Density-matrix conditions for the anion of [4]radialene in the Pariser–Parr–Pople model

The neutral parent is C₈H₈, with the SMILES C=C1C(=C)C(=C)C1=C. Its eight carbons, numbered in that order, have one π orbital each, and the eight bonds are 1–2–3–4, 5–6, 7–8, 2–7, 3–5 and 5–7. The Hamiltonian is H = −Σ tᵢⱼhᵢⱼ + U Σ nᵢ↑nᵢ↓ + Σ Vᵢⱼ(nᵢ − 1)(nⱼ − 1), where hᵢⱼ = Σσ (c†ᵢσ cⱼσ + h.c.) hops along a bond. The hopping tᵢⱼ is 2.2 eV on 2–3, 2–7, 3–5 and 5–7, and 2.6 eV on the other bonds, with U = 8 eV. The geometry is idealized as flat, with bonds of 1.4 Å, regular rings and radial bonds from the rings. The last sum has each pair of atoms once. At r Å apart, Vᵢⱼ is the screened form U/(2√(1 + 0.6117r²)) rounded to 0.01 eV, which at the shortest distances gives 2.70 eV at 1.40 Å, 2.17 eV at 1.98 Å and 1.77 eV at 2.59 Å.

We bound E₀, the lowest energy of this finite lattice model with nine π electrons and any spin, by minimizing ⟨H⟩ under conditions that every two-electron density matrix obeys. The dual solutions are verified in interval arithmetic.

Bounds are rounded outwards (lower ones down, upper ones up). Gaps, gains and their percentages come from the printed numbers.

The Hückel levels are ±5.606, ±2.600 (twice) and ±1.206 eV, so nine free electrons leave an open shell, with one in the orbital at 1.206 eV. The best determinant found gives E₀ ≤ −7.080 eV and a Lanczos vector of spin 1/2 over 3920 determinants gives E₀ ≤ −8.590 eV, a correlation energy of 1.510 eV.

Averaged over spin rotations and the eight permutations of the atoms that preserve H, the one- and two-electron density matrices have 189 distinct entries, which fix ⟨H⟩ and are tied by ⟨Σnᵢ⟩ = 9 and ⟨c†c(Σnᵢ − 9)⟩ = 0. Condition D asks for ⟨A†A⟩ ≥ 0 for every combination A of products cc, which gives blocks of 36 singlet and 28 triplet pairs. Alone, it lets all 36 electron pairs take the ground state of two electrons with the one-body terms divided by 8, after the products of charges are expanded. That energy is at least −2.7857 eV for a singlet and −2.6841 eV for a triplet, so E₀ ≥ 53.52 + 36×(−2.7857) = −46.7652 eV. This puts 6.47 electrons in one orbital.

Q does the same for c†c†, and G for c†c less a constant, with 64 charge and 64 spin operators. T1 and T2 ask for ⟨A†A + AA†⟩ ≥ 0 with A made of ccc or of c†cc, in which three-electron terms cancel; T2 has 512 spin-½ and 224 spin-3/2 operators. Symmetry splits the blocks further.

conditions | largest block | seconds | E₀ ≥ | gap/correlation energy
DQ | 12 | 0.2 | −10.477 | 125%
DG | 16 | 0.5 | −9.645 | 70%
DQG | 16 | 0.6 | −9.056 | 31%
DQG + T1 | 42 | 1.6 | −8.802 | 14%
DQG + T2 terms within a bond | 16 | 0.6 | −9.056 | 31%
DQG + T2 terms on any two atoms | 44 | 0.9 | −8.957 | 24%
DQG + T1 + T2 | 128 | 11 | −8.691 | 6.7%
DQG at Sᶻ = ½, without the spin average | 32 | 3.8 | −8.874 | 19%

The optima found violate the missing conditions by these lowest eigenvalues, for A with a unit vector of coefficients over distinct products of spin orbitals.

optimum | Q (singlet, triplet) | G (charge, spin) | T1 (spin ½, 3/2) | T2 (spin ½, 3/2)
D | −2.8, −2.8 | −9.3, −23 | −3.4, −3.4 | −23, −23
DQ | imposed | −0.39, −0.16 | −0.11, −0.068 | −0.41, −0.22
DG | −0.053, −0.031 | imposed | −0.062, −0.034 | −0.089, −0.046
DQG | imposed | imposed | −0.025, −0.014 | −0.040, −0.023
DQG + T1 | imposed | imposed | imposed | −0.012, −0.0094

A most violated T2 operator at the DQG optimum has 7%, 47% and 46% of its weight on one, two and three atoms. Of the 0.365 eV that T1 and T2 gain together, T1 alone brings 70% and T2 within bonds 0%. Taking one block out of DQG lowers its unrounded bound (in eV) by 0.721 for G's charge block, 0.365 for Q's singlets, 0.333 for G's spin block, 0.170 for D's singlets, 0.027 for Q's triplets and 0.002 for D's triplets. Some of the uncertified optimal moments compare with the symmetry-averaged trial state's as follows.

moment | DQ | DQG | all five | trial state
⟨n₁⟩ | 1.166 | 1.170 | 1.174 | 1.175
⟨n₂⟩ | 1.084 | 1.080 | 1.076 | 1.075
⟨n₁↑n₁↓⟩ | 0.208 | 0.229 | 0.243 | 0.247
⟨n₂↑n₂↓⟩ | 0.176 | 0.213 | 0.224 | 0.228
⟨h₁₂⟩ | 1.436 | 1.408 | 1.439 | 1.455
⟨h₂₃⟩ | 0.705 | 0.716 | 0.704 | 0.695
⟨S₁·S₂⟩ | −0.484 | −0.341 | −0.333 | −0.333
⟨S₂·S₃⟩ | −0.139 | −0.081 | −0.069 | −0.063
natural occupation 4 | 1.923 | 1.878 | 1.896 | 1.907
natural occupation 5 | 1.046 | 1.035 | 1.023 | 1.020
natural occupation 6 | 0.077 | 0.133 | 0.119 | 0.106

As the electron number N varies, the first three rungs give these lower bounds.

N | best determinant | trial spin | E₀ ≤ | DQ | DG | DQG | last gap/correlation energy
6 | −14.112 | 0 | −15.426 | −17.026 | −15.822 | −15.692 | 20%
7 | −15.080 | 1/2 | −16.590 | −18.477 | −17.225 | −17.056 | 31%
8 | −13.427 | 0 | −15.358 | −17.139 | −15.615 | −15.564 | 11%
9 | −7.080 | 1/2 | −8.590 | −10.477 | −9.645 | −9.056 | 31%
10 | 1.888 | 0 | 0.574 | −1.026 | −0.691 | 0.308 | 20%